Frustrating spins 3/2 on an offset stack of two triangles

All 6 sites have spin s = 3/2. H = Σ J Sᵢ·Sⱼ over 9 bonds:
J = 1 on 1–3, 2–3, 2–4, 3–5, 4–5, 4–6
J = x on 1–2, 3–4, 5–6
As x rises from 0, bound the first point x* at which the ground state's total spin changes.

Bounds are rounded outwards (lower ones down, upper ones up), and the intercepts and slopes of the states' lines are rounded up. Percentages come from the printed bounds.

Write H = A + xB. For x ≤ 0, Lieb–Mattis applies to the sublattices {1,2,5,6} and {3,4}, of spins 4×3/2 = 6 and 2×3/2 = 3, so S = 3. Let E be the lowest energy with S = 3, and F that of the other 9 sectors. Certified diagonalization (<0.1 s) gives, at x = 0:
S | multiplets | energy ≥ | slope ⟨B⟩ ≤
0 | 34 | −12.824 | 1.364
1 | 90 | −14.100 | 2.962
2 | 120 | −15.249 | 4.624
3 | 120 | −16.313 | 6.354
4 | 96 | −13.341 | 6.370
5 | 64 | −9.624 | 6.356
6 | 35 | −5.122 | 6.361
The 3 sectors left out have energy ≥ 0.206.

Split B into solvable pieces:
  S₁·S₂ ≥ −(3/2)×(3/2 + 1) = −3.75; likewise S₅·S₆
  S₃·S₄ ≥ −(3/2)×(3/2 + 1) = −3.75
So B ≥ −2×3.75 − 3.75 = −11.25. By Weyl, F ≥ −15.249 − 11.25x while E's state at x = 0 gives E ≤ −16.312 + 6.354x, so x* ≥ 1.063/17.604 ≥ 0.0603.

E and F are concave, so they lie above their chords and below their states' lines ⟨A⟩ + x⟨B⟩. The spin holds while one of E's lines is under F's chords, and has changed once one of F's lines is under E's chords. A coarse scan first finds the spin changed at x = 0.5, so start there.
x = 0.5: E ≥ −13.27 with line −16.072 + 5.607x, and F ≥ −13.425 (S = 2) with line −14.622 + 2.397x.
  −16.072 + 5.607x minus F's chord is −0.823 at 0 and 0.1565 at 0.5, so x* ≥ 0.5×0.823/0.9795 ≥ 0.420.
  −14.622 + 2.397x minus E's chord is 1.691 at 0 and −0.1535 at 0.5, so x* ≤ 0.5×1.691/1.8445 ≤ 0.459.
x = 0.45: E ≥ −13.554 with line −16.146 + 5.762x, and F ≥ −13.553 (S = 2) with line −14.781 + 2.731x.
  [0, 0.45] is safe: at worst, at 0.45, −13.5531 < −13.5530.
  −16.146 + 5.762x minus F's chord is −0.0001 at 0.45 and 0.16 at 0.5, so x* ≥ 0.45 + 0.05×0.0001/0.1601 ≥ 0.4500.
  −14.781 + 2.731x minus E's chord is 0.00195 at 0.45 and −0.1455 at 0.5, so x* ≤ 0.45 + 0.05×0.00195/0.14745 ≤ 0.4507.

So 0.4500 ≤ x* ≤ 0.4507. The width is 0.16% of the lower end, and Weyl's bound reached 13% of that end. To first order in x, S = 2 would cross at (−15.249 + 16.313)/(6.354 − 4.624) ≈ 0.615. Classical spins start to cant near 0.423. Further diagonalization finds a ground state with S = 2 at x = 0.452 and 0.5; S = 0 at x = 1, 1.5, 2, 3, 5 and 10.